Density-matrix bounds for 1H-1,2,4-triazole (C₂H₃N₃) as the C1–H1 bond stretches, (10e, 9o)

The model geometry is planar Cs, with these bond lengths in Å: C1–N1 1.35; C1–N3 1.31; C2–N1 1.31; C2–N2 1.35; N2–N3 1.34; C1–H1 1.07; C2–H2 1.07; N2–H3 1.01. Angles: N3–C1–N1 114°, C2–N1–C1 104°, H1–C1–N1 123°, H2–C2–N1 126°, H3–N2–N3 121°. From there C1–H1 is set to r = 0.9, 1.07, 1.3, 1.6, 1.8, 2.1 and 2.7 Å, the pieces moving rigidly. At each point H is the Coulomb Hamiltonian of 10 electrons in the 9 natural orbitals of a ¹A′ CASSCF/6-31G solution, with 13 inner orbitals (13 a′) kept full. This finite model is defined by its integrals in double precision, and its lower bounds say nothing about the continuum.

Orbitals at 1.07 Å (Cs labels; main atomic weights):
1 (a′): σ(C1–H1); H1 1s 41%, C1 2p 38%
2 (a′): σ(C2–N2); N2 2p 45%, C2 2p 32%
3 (a″): π(C2–N2, N2–N3); N2 2p 68%, C2 2p 16%
4 (a″): π(C1–N1, C2–N1); N1 2p 56%, C1 2p 24%
5 (a″): π(C1–N3); N3 2p 46%, C1 2p 26%
6 (a″): π*(C–N, N–N); N3 2p 35%, C1 2p 23%, C2 2p 22%
7 (a″): π*(C1–N1, C2–N1); N1 2p 40%, C2 2p 27%, C1 2p 26%
8 (a′): σ*(C2–N2); C2 2p 35%, N2 2p 26%, C2 2s 20%
9 (a′): σ*(C1–H1); H1 1s 55%, C1 2p 21%

E(r) is H's lowest singlet eigenvalue, in millihartree (mEh) from −240.666 hartree. The correlation energy will mean its depth below the restricted Hartree–Fock solution of H that is reached from Φ, the closed-shell determinant of these orbitals with most weight in that state. How do the lower bounds hold up along this path, and do MP2 or coupled cluster fall below them?

Energy bounds are rounded outwards (lower ones down, upper ones up), and MP2, CCSD and CCSD(T) energies towards E. The bounds' gaps, and the percentages that follow, come from the printed numbers.

⟨H⟩ is linear in the one- and two-electron density matrices (the moments), so its minimum under conditions that every state obeys is a lower bound, here certified in interval arithmetic. The minimizing moments are called the optimum. With annihilators a, occupations n = a†a and their total N, ⟨B†B⟩ ≥ 0 for any linear combination B of monomials aa (D), a†a† (Q) or a†a (G). For aaa (T1) or a†aa (T2), the three-electron terms cancel in ⟨B†B + BB†⟩ ≥ 0. The moments are spin-invariant, and obey the sum rules ⟨X(N − 10)⟩ = ⟨XS_z⟩ = 0 for X = 1 or a†a.

Full CI gives the trial state Ψ (¹A′), which is numerically exact, so the gaps below are the lower bounds' own slack.
r | natural occupations | weight of Φ | correlation energy | E ≤
0.9 Å | 1.99 1.98 1.98 1.95 1.92 0.09 0.06 0.02 0.01 | 0.91 | 105 | −78.332
1.07 Å | 1.98 1.98 1.98 1.95 1.92 0.09 0.06 0.02 0.02 | 0.91 | 110 | −111.007
1.3 Å | 1.98 1.98 1.96 1.95 1.92 0.09 0.07 0.04 0.02 | 0.90 | 118 | −89.960
1.6 Å | 1.98 1.98 1.95 1.92 1.91 0.09 0.09 0.07 0.02 | 0.88 | 133 | −37.312
1.8 Å | 1.98 1.98 1.95 1.92 1.86 0.14 0.09 0.07 0.02 | 0.85 | 145 | −5.077
2.1 Å | 1.98 1.98 1.95 1.91 1.73 0.27 0.09 0.07 0.02 | 0.79 | 170 | 31.196
2.7 Å | 1.98 1.98 1.94 1.91 1.39 0.61 0.10 0.07 0.02 | 0.63 | 233 | 63.813

Lower bounds, with each gap as a share of the correlation energy:
r | DQ | DQG | DQG+T1 | DQG+T1+T2
0.9 Å | −636 (531%) | −91.90 (13%) | −81.57 (3.1%) | −78.746 (0.39%)
1.07 Å | −874 (694%) | −125.24 (13%) | −114.58 (3.2%) | −111.461 (0.41%)
1.3 Å | −1026 (793%) | −105.11 (13%) | −94.24 (3.6%) | −90.491 (0.45%)
1.6 Å | −1074 (779%) | −53.83 (12%) | −42.70 (4.1%) | −37.974 (0.50%)
1.8 Å | −1065 (731%) | −23.13 (12%) | −11.13 (4.2%) | −5.819 (0.51%)
2.1 Å | −1029 (624%) | 11.0 (12%) | 24.49 (3.9%) | 30.392 (0.47%)
2.7 Å | −952 (436%) | 42.8 (9.0%) | 56.85 (3.0%) | 63.017 (0.34%)
mean seconds | 0.5 | 0.7 | 1.7 | 16

Next is the DQG optimum, uncertified. An eigenvalue is the least value of a condition's mean square over B with coefficients of norm 1 (– if above −10⁻⁵).
r | DQG gap | largest difference from Ψ's occupations | T1 eigenvalue | T2 eigenvalue | gap closed by T1
0.9 Å | 13.568 | 0.017 | −0.011 | −0.017 | 76%
1.07 Å | 14.233 | 0.017 | −0.011 | −0.018 | 75%
1.3 Å | 15.15 | 0.018 | −0.012 | −0.020 | 72%
1.6 Å | 16.518 | 0.016 | −0.014 | −0.021 | 67%
1.8 Å | 18.053 | 0.027 | −0.014 | −0.023 | 66%
2.1 Å | 20.196 | 0.031 | −0.021 | −0.028 | 67%
2.7 Å | 21.013 | 0.026 | −0.026 | −0.034 | 67%

At 1.07 Å, Ψ has the leading weights |222220000⟩ 0.908, |222202000⟩ 0.022, |222020200⟩ 0.015 (digits are occupations of that point's natural orbitals, in order). The DQG optimum violates T1, for example on orbitals 3 [π(C2–N2, N2–N3)], 4 [π(C1–N1, C2–N1)], 5 [π(C1–N3)], 6 [π*(C–N, N–N)] and 7 [π*(C1–N1, C2–N1)]. Take B₁ = a₆↑a₄↑a₃↑ and B₂ = a₇↑a₅↑a₄↑ (braces are anticommutators).
rounded mean of | Ψ | DQG
{B₁†, B₁} = n₃↑n₄↑n₆↑ + (1−n₃↑)(1−n₄↑)(1−n₆↑) = 1 − n₃↑ − n₄↑ − n₆↑ + n₃↑n₄↑ + n₃↑n₆↑ + n₄↑n₆↑ | 0.0270 | 0.0268
{B₂†, B₂} = n₄↑n₅↑n₇↑ + (1−n₄↑)(1−n₅↑)(1−n₇↑) | 0.0034 | −0.0002
{B₁†, B₂} = −[n₄↑ + (1−n₄↑)]a†₃↑a†₆↑a₇↑a₅↑ = −a†₃↑a†₆↑a₇↑a₅↑ | −0.0067 | −0.0078
The last column's −0.0002 for B₂ is already impossible, and the cross term makes it worse. For B = B₁ + 3B₂, ⟨B†B + BB†⟩ = 0.0268 − 9×0.0002 − 6×0.0078 = −0.0218, against 0.0174 in Ψ. Alone, this 2×2 block gives E ≥ −125.13, closing 0.8% of the gap.

That optimum also violates T2, for example on orbitals 6 [π*(C–N, N–N)] and 9 [σ*(C1–H1)]. For B = a†₉↓a₉↑a₆↑, {B†, B} = n₆↑n₉↑(1−n₉↓) + (1−n₆↑)(1−n₉↑)n₉↓ = n₉↓ + n₆↑n₉↑ − n₆↑n₉↓ − n₉↑n₉↓ has the mean 0.0007 in Ψ, but −0.0014 in that optimum. Alone, this inequality gives E ≥ −125.17, closing 0.5% of the gap.

At 2.7 Å, where the DQG gap is largest in mEh, Ψ has the leading weights |222220000⟩ 0.630, |222202000⟩ 0.274, |222020200⟩ 0.019. The DQG optimum violates T1, for example on orbitals 5 [σ(C1–H1)] and 6 [σ*(C1–H1)]. For B = a₆↓a₆↑a₅↑, {B†, B} = n₅↑n₆↑n₆↓ + (1−n₅↑)(1−n₆↑)(1−n₆↓) = 1 − n₅↑ − n₆↑ − n₆↓ + n₅↑n₆↑ + n₅↑n₆↓ + n₆↑n₆↓ has the rounded mean 0.000 in Ψ, but −0.009 in that optimum. Alone, this inequality gives E ≥ 43.0, closing 1.0% of the gap.

That optimum also violates T2, for example on orbitals 3 [π(C1–N1, C2–N1)], 4 [π(C1–N3)], 6 [σ*(C1–H1)], 7 [π*(N2–N3, C1–N3)] and 8 [π*(C1–N1, C2–N1)]. Take B₁ = a†₆↓a₇↑a₄↑ and B₂ = a†₆↓a₈↑a₃↑.
rounded mean of | Ψ | DQG
{B₁†, B₁} = n₄↑(1−n₆↓)n₇↑ + (1−n₄↑)n₆↓(1−n₇↑) = n₆↓ − n₄↑n₆↓ + n₄↑n₇↑ − n₆↓n₇↑ | 0.009 | −0.001
{B₂†, B₂} = n₃↑(1−n₆↓)n₈↑ + (1−n₃↑)n₆↓(1−n₈↑) | 0.009 | −0.002
{B₁†, B₂} = [(1−n₆↓) + n₆↓]a†₄↑a†₇↑a₈↑a₃↑ = a†₄↑a†₇↑a₈↑a₃↑ | −0.003 | −0.006
The last column's −0.002 for B₂ is already impossible, and the cross term makes it worse. For B = B₁ + B₂, ⟨B†B + BB†⟩ = −0.001 − 0.002 − 2×0.006 = −0.015, against 0.012 in Ψ. Alone, this 2×2 block gives E ≥ 43.0, closing 1.0% of the gap.

MP2, CCSD (iterated from the CISD amplitudes) and CCSD(T) are floating-point values for the same H, on the restricted Hartree–Fock solution that Φ relaxes to. A ? means that the printed bounds do not decide. Unmarked values lie above E.
r | HOMO–LUMO gap (hartree) | MP2 | CCSD | CCSD(T)
0.9 Å | 0.59 | −47.3 | −77.03 | −78.00
1.07 Å | 0.59 | −78.2 | −109.65 | −110.66
1.3 Å | 0.59 | −53.6 | −88.53 | −89.60
1.6 Å | 0.59 | 6.1 | −35.79 | −36.93
1.8 Å | 0.54 | 45.1 | −3.53 | −4.72
2.1 Å | 0.45 | 94.6 | 32.70 | 31.45
2.7 Å | 0.31 | 155.2 | 64.88 | 63.53 ?
None of the values shown falls below a lower bound.

One point's lower bound and another's upper bound enclose E(2.7 Å) − E(1.07 Å), which the trial energies put at 174.82.
conditions | at least | at most | width over that
DQG | 42.8 − (−111.007) = 153.807 | 63.813 − (−125.24) = 189.053 | 20%
DQG+T1 | 56.85 − (−111.007) = 167.857 | 63.813 − (−114.58) = 178.393 | 6.0%
DQG+T1+T2 | 63.017 − (−111.007) = 174.024 | 63.813 − (−111.461) = 175.274 | 0.72%
DQG proves that 1.07 Å is the lowest of these points in this orbital space, whereas DQ cannot rule out 0.9 Å, 1.3 Å, 1.6 Å, 1.8 Å, 2.1 Å or 2.7 Å.